Random isotopes in a harmonic diamond chain: the zero-point energy

Atoms of mass 1 on the infinite diamond chain (each hub A is linked to the next through two B sites, which share a rung) have one displacement x each. An A site (1/3 of all) has 4 side bonds, and a B site has 2 side bonds and 1 rung bond. A bond costs ½K(x_i − x_j)², with K = 1 (side) and 3 (rung), and each site has a tether ½x². Independently, with probability 2/3, each B atom has its mass multiplied by 4.
Bound the quantum ground-state energy per atom, e, with ħ = 1.

Bounds and ranges, including those in percent, are rounded outwards (lower ends down, upper ends up). Gaps and other percentages come from the printed bounds.

Let ξ = 1 or 1/4 be the factor on a B atom's inverse mass, so that ξ_k = ⟨ξᵏ⟩ = 1/2, 3/8, 11/32, 43/128. With D the force-constant matrix in mass-weighted coordinates, e = ½ tr √D per atom. This is 1.136041 to 1.136042 if every ξ = 1, and 0.750919 to 0.750920 if every ξ = 1/4. It is jointly concave in the ξ's and, as a trace norm, jointly convex in their square roots. By Jensen's inequality, the uniform crystal with ξ = 1/2 gives e ≤ 0.9099, and that with ξ = 4/9 = ⟨√ξ⟩² gives e ≥ 0.8787. With Φ the force constants, D has the spectrum of D′ = √Φ M⁻¹ √Φ, which is linear in the ξ's. Raising one ξ lowers D′^(−1/2), and with it the slope of e in any other, so e is also concave in the probability. Two pure domains thus give e ≥ 1/3 × 1.136041 + 2/3 × 0.750919 ≥ 0.8792.

At most μ₀ = 1 mode per atom can have ω > 0. The moments μ_k = tr Dᵏ per atom are sums over closed walks on the atoms. Staying has the weight 5/m on A and 6/m on B, and stepping along a bond −K/m. Using one B atom j times brings a factor ξ_j:
μ₁ = 5/3 + 4ξ₁ = 11/3
μ₂ = 25/3 + (8/3)ξ₁ + 24ξ₂ + 6ξ₁² = 121/6
μ₃ = 125/3 + 20ξ₁ + 24ξ₂ − 12ξ₁² + 144ξ₃ + 108ξ₁ξ₂ = 1529/12
μ₄ = 625/3 + (400/3)ξ₁ + (496/3)ξ₂ − (208/3)ξ₁² + 192ξ₃ − 144ξ₁ξ₂ + 864ξ₄ + 864ξ₁ξ₃ + 486ξ₂² = 83113/96

Now 2e sums ω over the modes, and μ_k sums ω²ᵏ. By Hölder's inequality, e ≤ ½√(μ₀μ₁) ≤ 0.9575 and e ≥ ½√(μ₁³/μ₂) ≥ 0.7817. Polynomials that are nonnegative for ω ≥ 0 and have no odd power beyond ω, summed over the modes, do better:
(ω − 1)²(ω − 2.5)²(ω² + 7ω + 14.75) = ω⁶ − 17ω⁴ + 138.1875ω² − 214.375ω + 92.1875 ≥ 0, so 428.75e ≤ 92.1875μ₀ + 138.1875μ₁ − 17μ₂ + μ₃, or e ≤ 0.8944.
ω(ω − 2)²(ω − 2.5)²(404ω³ + 3636ω² + 11821ω + 14580) = 404ω⁸ − 8682ω⁶ + 72845.25ω⁴ − 360575ω² + 364500ω ≥ 0, so 729000e ≥ 360575μ₁ − 72845.25μ₂ + 8682μ₃ − 404μ₄, or e ≥ 0.8361.

Such polynomials with n double roots need the moments up to μ_2n, and the best roots are Gauss nodes. The moments are exact, from an expansion in the fluctuations of ξ with the listed number of terms.
n | μ_2n/μ_(2n−1) | terms | e ≥ | e ≤ | gap/upper bound | seconds from n − 1 to n
2 | 6.79 | 149 | 0.841 | 0.893 | 5.8% | 0.002
3 | 7.46 | 398 | 0.8655 | 0.8835 | 2.0% | 0.002
4 | 7.93 | 987 | 0.8737 | 0.8815 | 0.88% | 0.004
5 | 8.26 | 2291 | 0.87924 | 0.88085 | 0.18% | 0.005
6 | 8.50 | 4733 | 0.87992 | 0.88075 | 0.094% | 0.01
8 | 8.77 | 20005 | 0.880594 | 0.880675 | 0.0092% | 0.04
10 | 8.90 | 77856 | 0.880658 | 0.880671 | 0.0015% | 0.2
11 | 8.93 | 151565 | 0.880663 | 0.880670 | 0.00079% | 0.4
In all, 0.880663 ≤ e ≤ 0.880670.

The random mixture lies 0.155% to 0.157% above two pure domains, so zero-point motion strictly favours demixing. At other probabilities, with n = 15:
probability | μ₁ | μ₂ | e ≥ | e ≤ | excess over domains
0.1 | 161/30 | 37.68375 | 1.098089 | 1.098090 | 0.050% to 0.052%
0.25 | 59/12 | 32.836 | 1.040926 | 1.040927 | 0.111% to 0.113%
0.5 | 25/6 | 25.09375 | 0.945030 | 0.945031 | 0.164% to 0.165%
0.75 | 41/12 | 17.773 | 0.848360 | 0.848361 | 0.136% to 0.138%
0.9 | 89/30 | 13.58375 | 0.789987 | 0.789988 | 0.070% to 0.071%